Entropy of a five-state model with exclusions on the square lattice

Each site of the infinite square lattice is in one of the states a, b, c, d, e. Nearest neighbours may not form the pairs cd, ce, dd or ee, in either order. All allowed configurations have weight 1. Bound κ = lim Z^(1/N), where Z sums these weights on a rectangle of N sites with free boundaries. The entropy per site is ln κ.

Bounds are rounded outwards (lower ones down, upper ones up), and the gaps between them come from the printed numbers.

Let λₙ and μₙ be the growth factors of Z per row on an open strip and on a cylinder, with rows of n sites. Building Z column by column instead uses a matrix S that is symmetric, because the weights are mirror symmetric. Rayleigh's principle for S, with half of a strip as trial vector, gives κ^(n−m) ≥ λₙ/λₘ for odd m < n, and tr Sⁿ gives κⁿ ≤ μₙ for even n (Calkin–Wilf).

Each growth factor is the top eigenvalue of a transfer matrix T. Rows equivalent under spatial symmetry, exchanging d with e or exchanging a with b form one class, as do those joined by a slash, which continue alike. Entry (i, j) sums the weights of all rows of class j that can follow one of class i. Rows that are forbidden, or that nothing can follow, are left out.

Strip of 1, on a, c, d: T = [2 1 2; 2 1 0; 2 0 1], so λ₁ = 4.
Strip of 2, on aa/ab, ac, ad, cc, de: T = [4 4 8 1 2; 4 4 4 1 0; 4 2 6 0 1; 4 4 0 1 0; 4 0 4 0 1] has the characteristic factor x² − 12x − 32, so λ₂ = 6 + 2√17 ≈ 14.246. Closing it changes nothing, so μ₂ = λ₂.
Strip of 3, on aaa/aab/aba, aac/abc, aad/abd, aca/acb, acc, ada/adb, ade, cac, cad, ccc, dad, dae, ded: T = [8 8 16 4 4 8 8 2 8 1 4 4 2; 8 8 8 4 4 8 4 2 4 1 0 0 0; 8 4 12 4 2 8 6 0 2 0 2 2 1; 8 8 16 4 4 0 0 2 8 1 4 4 0; 8 8 8 4 4 0 0 2 4 1 0 0 0; 8 8 16 0 0 4 4 2 8 0 4 4 1; 8 4 12 0 0 4 4 0 2 0 2 2 1; 8 8 0 4 4 8 0 2 0 1 0 0 0; 8 4 4 4 2 8 2 0 2 0 0 0 0; 8 8 0 4 4 0 0 2 0 1 0 0 0; 8 0 8 4 0 8 4 0 0 0 2 0 1; 8 0 8 4 0 8 4 0 0 0 0 2 0; 8 0 8 0 0 4 4 0 0 0 2 0 1] maps (35, 25, 25, 27, 19, 27, 19, 18, 18, 14, 18, 18, 14) to (1798, 1278, 1278, 1402, 986, 1402, 986, 930, 916, 714, 930, 916, 714), so 916/18 ≤ λ₃ ≤ 1402/27. Numerically, λ₃ ≈ 51.415.
Cylinder of 3, on aaa/aab, aac/abc, aad/abd, acc, ade, ccc: T = [8 12 24 6 12 1; 8 12 16 6 4 1; 8 8 20 2 8 0; 8 12 8 6 0 1; 8 4 16 0 6 0; 8 12 0 6 0 1] maps (54, 42, 41, 32, 31, 25) to (2509, 1933, 1900, 1481, 1442, 1153), so 1933/42 ≤ μ₃ ≤ 1442/31. Numerically, μ₃ ≈ 46.319.
Cylinder of 4, on aaaa/aaab/aabb/abab, aaac/aabc/abac, aaad/aabd/abad, aacc/abcc, aade/abde, acac/acbc, acad/acbd, accc, adad/adbd, adae/adbe, aded, cccc, dede: T = [16 32 64 16 32 8 32 8 16 16 16 1 2; 16 32 48 16 16 8 24 8 8 8 4 1 0; 16 24 56 8 24 4 20 2 12 12 10 0 1; 16 32 32 16 8 8 16 8 0 0 0 1 0; 16 16 48 4 20 0 8 0 8 8 8 0 1; 16 32 32 16 0 8 16 8 8 8 0 1 0; 16 24 40 8 8 4 20 2 8 8 2 0 0; 16 32 16 16 0 8 8 8 0 0 0 1 0; 16 16 48 0 16 4 16 0 12 8 8 0 1; 16 16 48 0 16 4 16 0 8 12 4 0 0; 16 8 40 0 16 0 4 0 8 4 8 0 1; 16 32 0 16 0 8 0 8 0 0 0 1 0; 16 0 32 0 16 0 0 0 8 0 8 0 1] maps (41, 31, 31, 23, 23, 24, 24, 18, 24, 24, 18, 14, 14) to (6938, 5254, 5254, 3926, 3926, 4126, 4040, 3054, 4126, 4040, 3054, 2366, 2366), so 4040/24 ≤ μ₄ ≤ 4126/24. Numerically, μ₄ ≈ 169.63.

Each eigenvalue lies between a Rayleigh quotient and the largest ratio (Tv)ᵢ/vᵢ of a positive vector (Collatz–Wielandt), and what follows uses those enclosures unrounded, or the exact values. The table takes the best m, and gives the least gap so far in ln κ over the entropy, Δ ≈ 1.28 per site. The time at n = 5 includes finding μ₅.
n | m | κ ≥ | κ ≤ | gap/Δ | time
2 | 1 | 3.5615 | 3.7745 | 4.5% | <0.01 s
3 | 1 | 3.5852 | – | 4.0% | <0.01 s
4 | 3 | 3.6036 | 3.6089 | 0.11% | 0.02 s
5 | 3 | 3.6039 | – | 0.11% | 0.1 s
6 | 5 | 3.60420 | 3.60443 | 0.0050% | 0.7 s
7 | 5 | 3.60421 | – | 0.0048% | 0.7 s
8 | 7 | 3.604213 | 3.604226 | 0.00028% | 23 s

Parity matters here: λ₃/λ₂ = 3.6090 exceeds κ and μ₃^(1/3) = 3.591 is below κ. The trial vector may also weight the states a, b, c, d, e along each side of the strip: (4, 4, 3, 3, 3) lifts √(λ₃/λ₁) from 3.585206 to 3.604129, and (6, 5, 4, 4, 4) lifts √(λ₅/λ₃) from 3.603964 to 3.604207.

Altogether 1.2821034 ≤ ln κ ≤ 1.2821071. With activities exp(∓0.005) for state c, μ₈ gives κ ≤ 3.602302 and κ ≤ 3.606168. By convexity, with κ ≥ 3.604213, its share ρ of the sites obeys 0.1060 ≤ ρ ≤ 0.1085.